Vibrational levels v = 0 to 5 of ¹³⁷Ba¹²⁷I

The ²Σ⁺ state of ¹³⁷Ba¹²⁷I, not rotating and with electron spin ignored, is modelled in cm⁻¹ on the whole line by

H = −0.3097 d²/dx² + V, V = 17340y² + 100y³ + 300y⁴ + 1300y⁵ + 2100y⁶, y = 1 − e⁻ˣ < 1.

Here x = 1.1(r − 3.142) for a bond length r in Å, and the reduced mass 65.858 u gives the kinetic coefficient K = 0.3097. V was fitted to CCSD(T)/def2-TZVPP energies from 2.86 to 3.50 Å (rms error 0.2 cm⁻¹ about its unrounded minimum) and made to keep a single well outside that range; the rounded numbers define H.

Enclose the eigenvalues E₀ < … < E₅. Could a single Morse curve have these 6 levels? All claims are about this model, not about experiment.

Bounds, including derived ones and any figure marked "at least", are rounded outwards (lower ones down, upper ones up). Unless stated otherwise, widths and differences come from the printed numbers.

A lower bound on E₅ from a trial function needs one on E₆ first. The Morse curve M = 17330(y + 0.0002)² − 1 lies under V, since V − M ≈ 0.9993 − 6.932y + 10y² + 100y³ + 300y⁴ + 1300y⁵ + 2100y⁶ is never negative for y ≤ 1 (Sturm's theorem). Its levels, 146.5503(v + ½) − 0.3097(v + ½)² − 1, are lower bounds by the min–max principle: E₀ ≥ 72.1, E₁ ≥ 218.1, E₂ ≥ 363.4, E₃ ≥ 508.1, E₄ ≥ 652.2, E₅ ≥ 795.6 and E₆ ≥ 938.4.

As trial functions take φ_v = exp(−(236.28 − v)x − 236.75e⁻ˣ) L_v^(472.56 − 2v)(473.5e⁻ˣ), with L a Laguerre polynomial. They are the eigenfunctions of a Morse curve close to 17359(y + 0.000127)², and their mean energies ε and variances σ² are rational. Kato's inequalities, ε − σ²/(β − ε) ≤ E_v ≤ ε + σ²/(ε − α) for E_(v−1) ≤ α < ε < β ≤ E_(v+1), pass each level's best bound so far to its neighbour. Going down, the first step is 797.157824 − 0.16827/(938.4 − 797.157824) for E₅. Going up from E₀ ≤ 73.20911, the first step is 219.176529 + 0.07374/145.967419 for E₁.

v | ε | σ² | lower | upper
0 | 73.209104 | 0.03171 | 73.20888 | 73.20911
1 | 219.176529 | 0.07374 | 219.17602 | 219.17704
2 | 364.551482 | 0.08144 | 364.55091 | 364.55205
3 | 509.337618 | 0.07244 | 509.33711 | 509.33812
4 | 653.538546 | 0.08232 | 653.53797 | 653.53912
5 | 797.157824 | 0.16827 | 797.15663 | 797.15900

Lehmann's method uses all functions at once: if (H − λ)(H − 938.4) is negative on a j-dimensional space, at least j levels lie between λ and 938.4, and as at most 6 lie below that, E_(6−j) > λ. Take exp(−(231.28 + k)x − 236.75e⁻ˣ) for k = 0, …, N − 1, which span φ₀ to φ₅ at N = 6. With Ritz values from above, the widths, in parts per million of the fundamental (146.0 cm⁻¹), are as follows. The first row is the table above, and the others are taken before rounding. Only the first row's time includes optimizing the exponents.

functions | E₀ | E₁ | E₂ | E₃ | E₄ | E₅ | time
one each | 1.6 | 7.0 | 7.8 | 6.9 | 7.9 | 16 | 700 ms
N = 6 | <0.001 | <0.001 | <0.001 | 0.54 | 1.6 | 7.4 | 9 ms
N = 10 | <0.001 | <0.001 | <0.001 | <0.001 | <0.001 | 0.20 | 10 ms
N = 14 | <0.001 | <0.001 | <0.001 | <0.001 | <0.001 | <0.001 | 20 ms

For v = 2 and 3, ε is provably below E_v (by up to 5.2×10⁻⁵), so the mean alone would have been a false upper bound. The best of these enclosures for ¹³⁷Ba¹²⁷I, rounded outwards, are:

v | E_v | E_v − 2E_(v−1) + E_(v−2)
0 | [73.20889, 73.20890] | –
1 | [219.17645, 219.17646] | –
2 | [364.55151, 364.55152] | [−0.59252, −0.59248]
3 | [509.33767, 509.33768] | [−0.58892, −0.58888]
4 | [653.53846, 653.53847] | [−0.58539, −0.58535]
5 | [797.15735, 797.15736] | [−0.58192, −0.58188]

A Morse spectrum has equal second differences, so these levels are not one. Extrapolating it from the lowest three gives 10E₂ − 15E₁ + 6E₀ for v = 5. That lies in [797.12154, 797.12185], and is too low by at least 0.035 cm⁻¹.

Gaps and ratios use the printed bounds unless stated. Intermediate decimals and uncertified values are each rounded from full precision.